The binding threshold of a well with an algebraic tail in three dimensions

(a) A particle in three dimensions has H = −∇² + V with V = gP and P = 1/(1 + r²) − 2/(1 + r²)² (ħ²/2m = 1). Enclose the coupling g* > 0 above which it has a negative level with angular momentum ℓ = 1.
(b) As in (a), with ℓ = 3.

(a) Writing ψ = rYf(r), with Y a spherical harmonic, makes f a radial function in 5 dimensions, with ∇²f = f″ + 4f′/r and weight r⁴. Put y = 1/(1 + r²) ∈ (0, 1], so that y′ = −2ry², r² = 1/y − 1 and P = y − 2y². For real W(r), integrating ‖f′ + Wf‖² by parts gives H = A†A + U, with A = d/dr + W and U = V + div W − W², where div W = W′ + 4W/r. As A†A ≥ 0, H ≥ inf U, and a number lies under U if the difference can be written with no negative term. If U ≥ 0 at some g, nothing binds there or at any smaller g.

At g = 39, W = 39ry/5 has
  div W = 117y/5 + 78y²/5 and W² = 1521y/25 − 1521y²/25
  U = 39y/25 − 39y²/25 = (39/25)y(1 − y) ≥ 0
so g* ≥ 39.

Take f = φ = y⁴. Averaging over the normalized φ², ⟨yⁿ⁺¹⟩/⟨yⁿ⟩ = (2n + 11)/(2(n + 8)), so ⟨y⟩ = 11/16 and ⟨y²⟩ = 143/288. Then
  kinetic = ⟨64y − 64y²⟩ = 44 − 286/9 = 110/9
  potential/g = ⟨y − 2y²⟩ = 11/16 − 143/144 = −11/36
so it binds once g > (110/9)/(11/36) = 40, and g* ≤ 40.

So 39.00 ≤ g* ≤ 40.00, a gap of 2.5% of g* itself. Numerically (uncertified) g* ≈ 40.000. On the same scale the lower bound misses it by 2.5%, and the upper by under 0.01%.

(b) Writing ψ = r³Yf(r), with Y a spherical harmonic, makes f a radial function in 9 dimensions, with ∇²f = f″ + 8f′/r and weight r⁸. For real W(r), integrating ‖f′ + Wf‖² by parts gives H = A†A + U, with A = d/dr + W and U = V + div W − W², where div W = W′ + 8W/r.

At g = 140, W = 47ry/3 has
  div W = 329y/3 + 94y²/3 and W² = 2209y/9 − 2209y²/9
  U = 38y/9 − 29y²/9 = y(38/9 − 29y/9) ≥ 0
so g* ≥ 140.

Take f = φ = y⁸. Averaging over the normalized φ², ⟨yⁿ⁺¹⟩/⟨yⁿ⟩ = (2n + 23)/(2(n + 16)), so ⟨y⟩ = 23/32 and ⟨y²⟩ = 575/1088. Then
  kinetic = ⟨256y − 256y²⟩ = 184 − 2300/17 = 828/17
  potential/g = ⟨y − 2y²⟩ = 23/32 − 575/544 = −23/68
so it binds once g > (828/17)/(23/68) = 144, and g* ≤ 144.

So 140.0 ≤ g* ≤ 144.0, a gap of 2.8% of g* itself. Numerically (uncertified) g* ≈ 144.00. On the same scale the lower bound misses it by 2.8%, and the upper by under 0.01%.